Consistent marginals for a spin-½ chain with XIZ, ZIX, XZX and ZZ terms

Each site n ∈ ℤ has a spin ½, with Pauli matrices Xₙ, Yₙ, Zₙ, and

H = Σₙ [XₙZₙ₊₂ + ZₙXₙ₊₂ + XₙZₙ₊₁Xₙ₊₂ − 0.5 ZₙZₙ₊₁].

Bound the ground-state energy per site, e, by requiring a cluster's density matrix to look translation invariant.

Gaps and percentages come from the printed, rounded numbers, unless stated otherwise.

On sites 1…4, sharing each term equally among its copies gives

K = (1/2) (X₁Z₃ + X₂Z₄ + Z₁X₃ + Z₂X₄ + X₁Z₂X₃ + X₂Z₃X₄) − (1/6) (Z₁Z₂ + Z₂Z₃ + Z₃Z₄),

whose translates add up to H. The lowest of the 16 levels of K is −2.2062. So e ≥ −2.207 (bounds are verified and rounded outwards). Averaged over translations, the true state has the same reduced density matrix (marginal) on sites 1, 2, 3 and on 2, 3, 4, and minimizing ⟨K⟩ under that condition raises the bound to −2.105. To see what matters, each row below requires one more operator to have the same mean on all its copies in the cluster. Each was picked for its gain and simplicity, from up to 13 tried at that step.

operator | copies' means in the previous optimal density matrix | e ≥ | part of the full gain so far | lost if only this row is dropped (from unrounded values)
ZₙXₙ₊₁ | 0.19, −0.15, −0.15 | −2.171 | 35% | 19%
XₙYₙ₊₁Yₙ₊₂ | 0.02, −0.27 | −2.140 | 66% | 24%
ZₙYₙ₊₁Yₙ₊₂ | −0.30, −0.03 | −2.108 | 97% | 32%
ZₙZₙ₊₁ | 0.111, 0.096, 0.121 | −2.107 | 98% | 1%

The multipliers of these conditions add terms that cancel between translates. Rounded, they give the certificate

K′ = 0.5 X₁Z₃ + 0.5 X₂Z₄ + 0.5 Z₁X₃ + 0.5 Z₂X₄ + 0.5 X₁Z₂X₃ + 0.5 X₂Z₃X₄ − 0.05 Z₁Z₂ − 0.3 Z₂Z₃ − 0.15 Z₃Z₄ + 0.15 Z₁X₂ + 0.05 Z₂X₃ − 0.2 Z₃X₄ + 0.2 X₁Y₂Y₃ − 0.2 X₂Y₃Y₄ − 0.25 Z₁Y₂Y₃ + 0.25 Z₂Y₃Y₄.

The lowest of the 16 levels of K′ is −2.1069. So e ≥ −2.107. The full −2.105 uses all the conditions, in a separate certificate.

Matrix-product states of bond dimension χ give e ≤ −1.650 (χ = 2), −1.6859 (χ = 4) and −1.6864 (χ = 8 to 32). The best product state found has −1.6054, so the correlation energy is about 0.0810. The table's three lower bounds impose no condition, equal means for the terms of H, and equal marginals. The gap from the third to −1.6864 is given relative to the correlation energy.

cluster | states | no condition | terms of H | marginals | gap | time
1, 2, 3 | 8 | −2.292 | −2.292 | −2.271 | 722% | 0.3 s
1…4 | 16 | −2.207 | −2.186 | −2.105 | 517% | 0.02 s
1…5 | 32 | −1.873 | −1.836 | −1.720 | 41% | 0.03 s
1…6 | 64 | −1.777 | −1.746 | −1.6921 | 7.0% | 0.1 s
1…7 | 128 | −1.756 | −1.722 | −1.6908 | 5.4% | 2 s

Hence −1.6908 ≤ e ≤ −1.6864. The lower bound comes from the marginals on sites 1…7, by a separate certificate that is not printed. On sites 1…7, operators outside H close 88% of the gap left at −1.722.

uncertified mean | optimum on 4 spins | on 7 | trial state
XₙZₙ₊₂ | −0.950 | −0.562 | −0.551
ZₙXₙ₊₂ | −0.950 | −0.562 | −0.551
XₙZₙ₊₁Xₙ₊₂ | −0.154 | −0.356 | −0.366
ZₙZₙ₊₁ | 0.102 | 0.423 | 0.438
ZₙXₙ₊₁ | −0.064 | −0.498 | −0.507
XₙYₙ₊₁Yₙ₊₂ | −0.167 | 0.105 | 0.106
ZₙYₙ₊₁Yₙ₊₂ | −0.157 | −0.008 | −0.010

The optimum has entropy under 0.01 bits on sites 1…4 but 1.00 on 1, 2, 3, a drop that no translation-invariant state can have. On 1…7 the drop is 0.19 bits.

With coefficient g on O = ZₙZₙ₊₁, equal marginals within sites 1…6 and freshly optimized trial states with χ ≤ 16 give:

g | e ≥ | e ≤ | product state | gap | ⟨O⟩ at the optimum | in the trial state
−0.25 | −1.602 | −1.584 | −1.479 | 17% | 0.277 | 0.376
−0.5 | −1.6921 | −1.6864 | −1.6054 | 7.0% | 0.418 | 0.438
−0.75 | −1.8064 | −1.8036 | −1.7423 | 4.6% | 0.493 | 0.499
−1 | −1.9382 | −1.9358 | −1.8901 | 5.3% | 0.558 | 0.558
−1.5 | −2.2437 | −2.2421 | −2.2176 | 6.5% | 0.662 | 0.665